Dicke model of 2 + 4 + 1 qubits with a direct dipole coupling

Qubits with Pauli matrices X, Y, Z form groups of N = 2, 4 and 1, and Σₛ sums over group s. They couple to an untruncated mode through q = a + a† and yₛ = ΣₛXᵢ/√Nₛ. In units of a's quantum,
H = a†a + 0.125Σ₁Zᵢ + 0.75Σ₂Zᵢ + Σ₃Zᵢ + 0.25qy₁ + 0.25qy₂ + 0.25qy₃ + 0.25y₁².
Enclose the ground energy E over all spin sectors, and ⟨q²⟩.

Bounds are rounded outwards (lower ones down, upper ones up), and product states' energies are rounded up. Gaps come from the printed numbers.

With |A|² = A†A, a†a = |a − a†|²/4 + q²/4 − 1/2, so the commuting coordinates x = (q, y₁, y₂, y₃) have the potential xᵀKx/4, with K = [1, 0.5, 0.5, 0.5; 0.5, 1, 0, 0; 0.5, 0, 0, 0; 0.5, 0, 0, 0]. The qubits' splittings are Δ = 0.25, 1.5, 2. If each group were an oscillator (Holstein–Primakoff), the squared frequencies would be the eigenvalues of diag(1, 0.25, 1.5, 2)(K + diag(0, 0.25, 1.5, 2)), so z⁴ − 7.5625z³ + 16.578125z² − 10.4765625z + 1.4296875 = 0 and z ≈ 0.187, 0.743, 2.46, 4.17. The unrounded roots estimate E as (Σ√z − 4.75)/2 − 4.25 ≈ −4.1720. A product state with ⟨X⟩ = 0, 0, 0, and each mode in its best Gaussian state, gives E ≤ −4.0000. Ritz's method on 390 permutation-symmetric states about it gives E ≤ −4.1714, a gain of C ≈ 0.171.

From below, subtract |A|²/4 for one operator A on each mode and each qubit, as if the ground state were a Gaussian in x.
For a: A = (a − a†) + 0.925q + 0.425y₁ + 0.211y₂ + 0.175y₃. Its commutator leaves (0.925 − 1)/2 = −0.0375.
For a qubit of group 1: A = −icY + 0.212(X − y₁/√2) + (0.144q + 0.926y₁ − 0.017y₂ − 0.011y₃)/√2. Its own X has the weight 0.212 + (0.926 − 0.212)/2 = 0.569, so c = 0.25/0.569 ≈ 0.43937 makes the commutator supply 0.125Z. In the sum over the group, Σ(X − y/√N)² = N − y² and its cross terms cancel, so the group costs 2(c² + 0.212²)/4 ≤ 0.119.
For a qubit of group 2: A = −icY + 1.235(X − y₂/√4) + (0.256q − 0.061y₁ + 1.216y₂ − 0.013y₃)/√4. Its own X has the weight 1.235 + (1.216 − 1.235)/4 = 1.23025, so c = 1.5/1.23025 ≈ 1.21926, and the cost is 4(c² + 1.235²)/4 ≤ 3.0119.
For the single qubit: A = −icY + 0.24q − 0.045y₁ − 0.015y₂ + 1.429y₃, with c = 2/1.429. Adding 1.44²(y₃² − 1)/4 = 0 makes its cost (c² + 1.44²)/4 ≤ 1.0082.
Let W's rows be the linear forms in x that end each A. What is left of K is
K + diag(0, 0.212², 1.235², 1.44²) − WᵀW = [0.000503, −0.000053, −0.000423, 0.000077; −0.000053, 0.001097, −0.000432, −0.000677; −0.000423, −0.000432, 0.001534, 0.000131; 0.000077, −0.000677, 0.000131, 0.000644].
That is positive semidefinite, with the nonzero pivots 5.0e-4, 0.0011, 9.7e-4, 2.1e-4, so E ≥ −0.0375 − 0.119 − 3.0119 − 1.0082 = −4.1766.

With more digits, and with parts of W left out:
restriction | lower bound | gap/C | time
no x in the mode's A (adiabatic) | −4.604 | 2.5 | 20 ms
W diagonal | −4.992 | 4.8 | 20 ms
no q in the qubits' A | −4.265 | 0.55 | 20 ms
no y in the mode's A | −4.261 | 0.52 | 20 ms
no restriction | −4.1756 | 0.025 | 20 ms
The oscillator estimate lies inside the enclosure.

Re-optimized squares give H + 0.05q² ≥ −4.1164 and H − 0.05q² ≥ −4.2471. Subtracting E ≤ −4.1714 and dividing shows 1.1 ≤ ⟨q²⟩ ≤ 1.514 in the ground state, where a's vacuum has 1.

With one thing changed, and C taken afresh in each row:
change | product state's ⟨X⟩ | its energy | oscillator estimate | E | gap/C
mode–qubit couplings × 0.25 | 0, 0, 0 | −4.00000 | −4.09951 | [−4.10734, −4.10716] | 0.0017
× 0.5 | 0, 0, 0 | −4.00000 | −4.11205 | [−4.11911, −4.11837] | 0.0063
× 0.75 | 0, 0, 0 | −4.0000 | −4.1348 | [−4.1405, −4.1386] | 0.014
× 1.5 | 0.941, 0.481, 0.636 | −4.221 | unstable | [−4.418, −4.374] | 0.29
× 2 | 0.994, 0.791, 0.889 | −5.580 | unstable | [−5.717, −5.624] | 2.1
each N × 4 | 0, 0, 0 | −16.7500 | −16.9220 | [−16.9223, −16.9204] | 0.011
each N × 20 | 0, 0, 0 | −84.75000 | −84.92196 | [−84.92201, −84.92127] | 0.0043